Order of two Bloch levels at k = (1/2, 1/2, 0) in a body-centred orthorhombic lattice with space group Immm

A particle in the infinite continuum has H = −∇² + V, with

V = −C₁ + 1.5 C₂ + 0.8 C₃
C₁ = cos x cos y
C₂ = cos x cos z
C₃ = cos 2x

The coordinates are the phases bᵢ·r of the conventional cell's reciprocal basis, so ∇² = ∂x² + 1.5∂y² + 2∂z², with energies in units of ħ²b₁²/2m. Reciprocal vectors G = (h, j, l) have integer entries with h + j + l even, and |G|² = h² + 1.5j² + 2l².

At Bloch vector k = (1/2, 1/2, 0), sector A is even under (x, y, z) → (−x, −y, −z) and (x, y, −z). Sector B is even under (x, y, −z), and odd under (−x, −y, −z). Bound their lowest levels, E_A and E_B, and Δ = E_B − E_A.

Bounds are rounded outwards (lower ones down, upper ones up). Percentages and bounds on Δ come from the printed numbers.

Term by term V ≥ −(1×1 + 1.5×1 + 0.8×1) = −3.3, and subdividing the cell proves V ≥ v = −1.78.

Sector A has symmetrized waves of kinetic energy 0.625, 2.625, 2.625, …, of which twelve are needed.

function | kinetic energy t | mean square
f₁ = cos(x/2 + y/2) | 0.625 | 1/2
f₂ = cos(3x/2 − y/2) | 2.625 | 1/2
f₃ = cos(x/2 − y/2) cos z | 2.625 | 1/4
f₄ = cos(x/2 − 3y/2) | 3.625 | 1/2
f₅ = cos(3x/2 + y/2) cos z | 4.625 | 1/4
f₆ = cos(3x/2 + 3y/2) | 5.625 | 1/2
f₇ = cos(x/2 + 3y/2) cos z | 5.625 | 1/4
f₈ = cos(5x/2 + y/2) | 6.625 | 1/2
f₉ = cos(3x/2 − 3y/2) cos z | 7.625 | 1/4
f₁₀ = cos(5x/2 − y/2) cos z | 8.625 | 1/4
f₁₁ = cos(x/2 + y/2) cos 2z | 8.625 | 1/4
f₁₂ = cos(3x/2 − y/2) cos 2z | 10.625 | 1/4

C₁f₁ = (1/4) f₁ + (1/4) f₂ + (1/4) f₄ + (1/4) f₆
C₂f₁ = (1/2) f₃ + (1/2) f₅
C₃f₁ = (1/2) f₂ + (1/2) f₈
Vf₁ = −0.25 f₁ + 0.15 f₂ + 0.75 f₃ − 0.25 f₄ + 0.75 f₅ − 0.25 f₆ + 0.4 f₈
C₁f₃ = (1/4) f₃ + (1/4) f₅ + (1/4) f₇ + (1/4) f₉
C₂f₃ = (1/4) f₁ + (1/4) f₂ + (1/4) f₁₁ + (1/4) f₁₂
C₃f₃ = (1/2) f₅ + (1/2) f₁₀
Vf₃ = 0.375 f₁ + 0.375 f₂ − 0.25 f₃ + 0.15 f₅ − 0.25 f₇ − 0.25 f₉ + 0.4 f₁₀ + 0.375 f₁₁ + 0.375 f₁₂

So f₁ has energy θ = 0.625 − 0.25 = 0.375, and squared couplings (after normalization) w₂ = 0.15² = 0.0225, w₃ = 0.75²/2 = 0.28125, w₄ = 0.25² = 0.0625, w₅ = 0.75²/2 = 0.28125, w₆ = 0.25² = 0.0625 and w₈ = 0.4² = 0.16. Orthogonal to f₁ and f₃, H ≥ t + v ≥ 2.625 − 1.78 = 0.845. So E = 0.072 is a lower bound if the Schur complement of H − E on f₁ and f₃ is nonnegative. Each other function lowers that by at most the product of its couplings over t + v − E, which leaves 1/2 × [[a, b], [b, c]], with
a = 0.303 − 0.0225/0.773 − 0.0625/1.773 − 0.28125/2.773 − 0.0625/3.773 − 0.16/4.773 ≥ 0.0871
c = 1.1515 − 0.140625/0.773 − 0.01125/2.773 − 0.03125/3.773 − 0.03125/5.773 − 0.1503125/6.773 − 0.0703125/8.773 ≥ 0.9216
|b| = |0.375 − 0.05625/0.773 − 0.05625/2.773| ≤ 0.282
As a > 0 and ac ≥ b², E_A ≥ 0.072. From above, f₁ + u f₃ has energy (0.375 + 0.75 u + 1.1875 u²)/(1 + 0.5 u²), and u = −0.35 gives E_A ≤ 0.244.

Sector B starts at t = 0.625, 2.625, 2.625, …, of which ten are needed.

function | t | mean square
g₁ = sin(x/2 + y/2) | 0.625 | 1/2
g₂ = sin(3x/2 − y/2) | 2.625 | 1/2
g₃ = sin(x/2 − y/2) cos z | 2.625 | 1/4
g₄ = sin(x/2 − 3y/2) | 3.625 | 1/2
g₅ = sin(3x/2 + y/2) cos z | 4.625 | 1/4
g₆ = sin(3x/2 + 3y/2) | 5.625 | 1/2
g₇ = sin(5x/2 + y/2) | 6.625 | 1/2
g₈ = sin(5x/2 − y/2) cos z | 8.625 | 1/4
g₉ = sin(5x/2 − 3y/2) | 9.625 | 1/2
g₁₀ = sin(7x/2 − y/2) | 12.625 | 1/2

C₁g₁ = −(1/4) g₁ + (1/4) g₂ − (1/4) g₄ + (1/4) g₆
C₂g₁ = −(1/2) g₃ + (1/2) g₅
C₃g₁ = −(1/2) g₂ + (1/2) g₇
Vg₁ = 0.25 g₁ − 0.65 g₂ − 0.75 g₃ + 0.25 g₄ + 0.75 g₅ − 0.25 g₆ + 0.4 g₇
C₁g₂ = (1/4) g₁ + (1/4) g₄ + (1/4) g₇ + (1/4) g₉
C₂g₂ = (1/2) g₃ + (1/2) g₈
C₃g₂ = −(1/2) g₁ + (1/2) g₁₀
Vg₂ = −0.65 g₁ + 0.75 g₃ − 0.25 g₄ − 0.25 g₇ + 0.75 g₈ − 0.25 g₉ + 0.4 g₁₀

Here θ = 0.625 + 0.25 = 0.875, and w₂ = 0.65² = 0.4225, w₃ = 0.75²/2 = 0.28125, w₄ = 0.25² = 0.0625, w₅ = 0.75²/2 = 0.28125, w₆ = 0.25² = 0.0625 and w₇ = 0.4² = 0.16. Keeping g₁ and g₂, with E = 0.218 below 2.625 − 1.78:
a = 0.657 − 0.28125/0.627 − 0.0625/1.627 − 0.28125/2.627 − 0.0625/3.627 − 0.16/4.627 ≥ 0.0111
c = 2.407 − 0.28125/0.627 − 0.0625/1.627 − 0.0625/4.627 − 0.28125/6.627 − 0.0625/7.627 − 0.16/10.627 ≥ 1.8408
|b| = |−0.65 + 0.28125/0.627 + 0.0625/1.627 + 0.1/4.627| ≤ 0.1415
As a > 0 and ac ≥ b², E_B ≥ 0.218. From above, g₁ + u g₂ has energy (0.875 − 1.3 u + 2.625 u²)/(1 + u²), and u = 0.33 gives E_B ≤ 0.660.

So far −0.026 ≤ Δ ≤ 0.588, which leaves the order open. Now let P project on a sector's n functions of least kinetic energy, listed above or not. Ritz's upper bound ignores the rest. Schur's lower bound keeps the couplings to them, but lowers V to −1.78 among them. Aronszajn's lowers W = V + 1.78 ≥ 0 to WP(PWP)⁻¹PW, and also bounds the second level, which Temple's inequality needs.

sector | n | Ritz (upper) | Schur | Aronszajn | Temple | (upper − best lower)/splitting | time
A | 1 | 0.38 | −0.12 | −0.02 | −1.48 | 105% | 4 ms
A | 3 | 0.25 | 0.07 | 0.09 | −0.11 | 42% | 4 ms
A | 7 | 0.163 | 0.134 | 0.135 | 0.080 | 7.3% | 5 ms
A | 18 | 0.14188 | 0.14127 | 0.14129 | 0.13753 | 0.15% | 5 ms
A | 41 | 0.1413645 | 0.1413629 | 0.1413629 | 0.1413433 | 0.00042% | 8 ms
B | 1 | 0.88 | −0.08 | 0.13 | no bound | 197% | 5 ms
B | 3 | 0.61 | 0.46 | 0.47 | 0.24 | 37% | 5 ms
B | 7 | 0.543 | 0.515 | 0.516 | 0.445 | 7.1% | 5 ms
B | 18 | 0.5239 | 0.5225 | 0.5225 | 0.5141 | 0.37% | 6 ms
B | 41 | 0.5227075 | 0.5227048 | 0.5227049 | 0.5226681 | 0.00068% | 8 ms

Hence 0.3813404 ≤ Δ ≤ 0.3813446, and A is lower. Among all the levels at this k (uncertified), E_A is band 1 and E_B is band 2.

First-order perturbation theory gives Δ = 0.5. Second order gives 0.375 − 0.30375/2 − 0.0625/3 − 0.28125/4 − 0.0625/5 − 0.16/6 ≈ 0.093 for A, which is provably too low, by about 13% of |Δ|. For B it gives 0.875 − 0.70375/2 − 0.0625/3 − 0.28125/4 − 0.0625/5 − 0.16/6 ≈ 0.393, which is provably too low, by about 34% of |Δ|.

Against E_A ≈ 0.14136, at n = 7 the Ritz value, 0.16205, is 0.02069 too high and the Schur bound, 0.13425, is 0.00711 too low. The omitted part of the state has mean kinetic energy 7.1 and mean potential −0.1 (uncertified), where the bound assumes −1.78. Giving every omitted function the least of their kinetic energies, 6.625, makes the Schur bound 0.13111, which multiplies its error by 1.4. Using the floor −3.3 instead makes the Schur bound 0.12189, which multiplies its error by 2.7.